When does the finite-range well (1 − √r)/r first bind in two dimensions, |m| = 1? Pointwise and averaged bounds

Take H = −∇² − g v(r) (ħ = 1, mass ½) in the continuum in two dimensions, with v(r) = (1 − √r)/r for r < 1 and v = 0 beyond. Bound states with |m| = 1 appear at g = g₁, g₂, …. Write the radial function at zero energy as r f, and bound g₁ by iterating from f₀ = 1 − 2r/3. Compare the start 1 − r⁴/3, and the case of |m| = 2.

Bounds are rounded outwards (lower ones down, upper ones up), and Temple's parameter ρ is rounded down. Errors and gaps come from the printed numbers.

Let h = Gf be the bounded solution of −h″ − 3h′/r = v f on r ≤ 1 with h′(1) = −2h(1), which joins on to the radial function 1/r outside. G has a positive kernel and eigenvalues 1/gⱼ, so g₁ lies between the extremes of f/Gf for any positive f (Collatz–Wielandt). Put fₙ₊₁ = Gfₙ.

v f₀ = 1/r − 1/√r − 2/3 + 2√r/3
f₁ = 2/15 − r/3 + 4r^(3/2)/21 + r²/12 − 8r^(5/2)/135
f₀/f₁ has its minimum 1/(2/15) = 15/2 = 7.5 at r = 0, and has its maximum (1/3)/(11/756) = 252/11 ≈ 22.909 at r = 1.
v f₁ = 2/(15r) − 2/(15√r) − 1/3 + 11√r/21 − 3r/28 − 77r^(3/2)/540 + 8r²/135
f₂ = 97/7560 − 2r/45 + 8r^(3/2)/315 + r²/24 − 44r^(5/2)/945 + r³/140 + r^(7/2)/135 − r⁴/405
f₁/f₂ has its minimum (2/15)/(97/7560) = 1008/97 ≈ 10.392 at r = 0, and has its maximum (11/756)/(11/11340) = 15 at r = 1.
v f₂ = 97/(7560r) − 97/(7560√r) − 2/45 + 22√r/315 + 41r/2520 − 667r^(3/2)/7560 + 29r²/540 + r^(5/2)/3780 − 4r³/405 + r^(7/2)/405
f₃ = 113423/104781600 − 97r/22680 + 97r^(3/2)/39690 + r²/180 − 88r^(5/2)/14175 − 41r³/37800 + 667r^(7/2)/145530 − 29r⁴/12960 − r^(9/2)/110565 + 4r⁵/14175 − 4r^(11/2)/66825
f₂/f₃ has its minimum (97/7560)/(113423/104781600) = 1344420/113423 ≈ 11.853 at r = 0, and has its maximum (11/11340)/(48479/681080400) = 660660/48479 ≈ 13.628 at r = 1. Then f₄ is found in the same way, but not written out.

G is symmetric, so aᵢ₊ⱼ = ∫₀¹ r³ v fᵢ fⱼ dr depends only on i + j, and each aₖ/aₖ₊₁ is a Rayleigh quotient above g₁.
a₀ = 1/3 − 2/7 − 1/3 + 8/27 + 4/45 − 8/99 = 194/10395 ≈ 0.01866282
a₁ = 193/147420 ≈ 0.001309185, a₀/a₁ = 30264/2123 ≈ 14.25530
a₂ ≈ 0.00009752035, a₁/a₂ = 45474660/3387379 ≈ 13.42473
a₃ ≈ 7.406798×10⁻⁶, a₂/a₃ ≈ 13.16633
a₄ ≈ 5.664051×10⁻⁷, a₃/a₄ ≈ 13.07686

Temple's inequality needs a number ρ ≤ g₂. Here Tr G = ∫₀¹ r v dr/2 = 1/6 ≈ 0.16667, so g₁ ≤ a₁/a₂ ≤ 13.43 gives g₂ ≥ 1/(1/6 − 1/13.43) ≥ 10.8, which is no use, being below g₁. Likewise Tr G² = 1/140 ≈ 0.0071429 gives g₂ ≥ 25. With ρ = 25, g₁ ≥ (ρaₖ₊₁ − aₖ)/(ρaₖ₊₂ − aₖ₊₁) if the numerator is positive, and k = 0 gives about 0.0140668/0.00112882. The row for fₙ gives the extremes of fₙ₋₁/fₙ, and then Temple's lower and Rayleigh's upper bound from the unrounded moments up to a₂ₙ, each pair with its relative gap.

iterate | least ratio | greatest | gap/g₁ | Temple | Rayleigh | gap/g₁
f₁ | 7.5 | 23.0 | 119% | 12.46 | 13.43 | 7.4%
f₂ | 10.3 | 15.0 | 36% | 12.978 | 13.077 | 0.76%
f₃ | 11.8 | 13.63 | 14% | 13.0192 | 13.0324 | 0.10%
f₄ | 12.53 | 13.24 | 5.5% | 13.02425 | 13.0262 | 0.015%

A validated node count gives 13.02507 < g₁ < 13.02508, and g₂ ≈ 34.31. Measured from the middle of that interval, the last step divided the least ratio's error by 2.5 and Rayleigh's by 6.5. Knowing g₂ ≥ 34.3 would raise Temple's bound at f₂ to 13.0217, and cut its error from 0.36% to 0.026%.

Starting instead from f₀ = 1 − r⁴/3:
v f₀ = 1/r − 1/√r − r³/3 + r^(7/2)/3
f₁ = 9/55 − r/3 + 4r^(3/2)/21 + r⁵/105 − 4r^(11/2)/495
f₀/f₁ has its minimum 1/(9/55) = 55/9 ≈ 6.1111 at r = 0, and has its maximum (2/3)/(1/45) = 30 at r = 1.
v f₁ = 9/(55r) − 9/(55√r) − 1/3 + 11√r/21 − 4r/21 + r⁴/105 − 61r^(9/2)/3465 + 4r⁵/495
f₂ = 139/8190 − 3r/55 + 12r^(3/2)/385 + r²/24 − 44r^(5/2)/945 + 4r³/315 − r⁶/5040 + 244r^(13/2)/765765 − 4r⁷/31185
f₁/f₂ has its minimum (9/55)/(139/8190) = 14742/1529 ≈ 9.6416 at r = 0, and has its maximum (1/45)/(1073/771120) = 17136/1073 ≈ 15.970 at r = 1.
a₀ = 1/3 − 2/7 − 2/21 + 4/45 + 1/99 − 2/207 = 1108/26565 ≈ 0.04170902
a₁ = 23837/8950500 ≈ 0.002663203, a₀/a₁ ≈ 15.66122
a₂ ≈ 0.0001927156, a₁/a₂ ≈ 13.81934
So a₁/a₂ gives g₁ ≤ 13.82, an error of 6.1% instead of 3.1%, and f₁/f₂ lies between 9.6 and 16.0, a gap of 49% instead of 36%.

For |m| = 2, the radial function is r²f, −h″ − 5h′/r = v f with h′(1) = −4h(1), and aᵢ₊ⱼ = ∫₀¹ r⁵ v fᵢ fⱼ dr. From f₀ = 1 − 4r/5:
v f₀ = 1/r − 1/√r − 4/5 + 4√r/5
f₁ = 19/300 − r/5 + 4r^(3/2)/33 + r²/15 − 16r^(5/2)/325
f₀/f₁ has its minimum 1/(19/300) = 300/19 ≈ 15.789 at r = 0, and has its maximum (1/5)/(17/8580) = 1716/17 ≈ 100.94 at r = 1.
v f₁ = 19/(300r) − 19/(300√r) − 1/5 + 53√r/165 − 3r/55 − 113r^(3/2)/975 + 16r²/325
f₂ = 9557/3603600 − 19r/1500 + 19r^(3/2)/2475 + r²/60 − 212r^(5/2)/10725 + r³/385 + 452r^(7/2)/102375 − r⁴/650
f₁/f₂ has its minimum (19/300)/(9557/3603600) = 12012/503 ≈ 23.881 at r = 0, and has its maximum (17/8580)/(59/1638000) = 35700/649 ≈ 55.008 at r = 1.
a₀ = 1/5 − 2/11 − 4/15 + 16/65 + 16/175 − 32/375 = 471/125125 ≈ 0.003764236
a₁ = 1927/25525500 ≈ 0.00007549313, a₀/a₁ = 96084/1927 ≈ 49.86196
a₂ ≈ 1.7162362×10⁻⁶, a₁/a₂ ≈ 43.98761
a₃ ≈ 4.1201282×10⁻⁸, a₂/a₃ ≈ 41.65492
a₄ ≈ 1.0150930×10⁻⁹, a₃/a₄ ≈ 40.58868
Tr G³ = 19/960960 ≈ 0.000019772 and g₁ ≤ a₁/a₂ ≤ 43.99 allow ρ = 49.9. Temple's quotient at f₂ is about (3.39708×10⁻⁷)/(9.45186×10⁻⁹), so the moments give 35.9 ≤ g₁ ≤ 40.6, while f₁/f₂ lies between 23.8 and 55.1. These gaps are 12% and 79% of the node count's g₁ ≈ 39.50.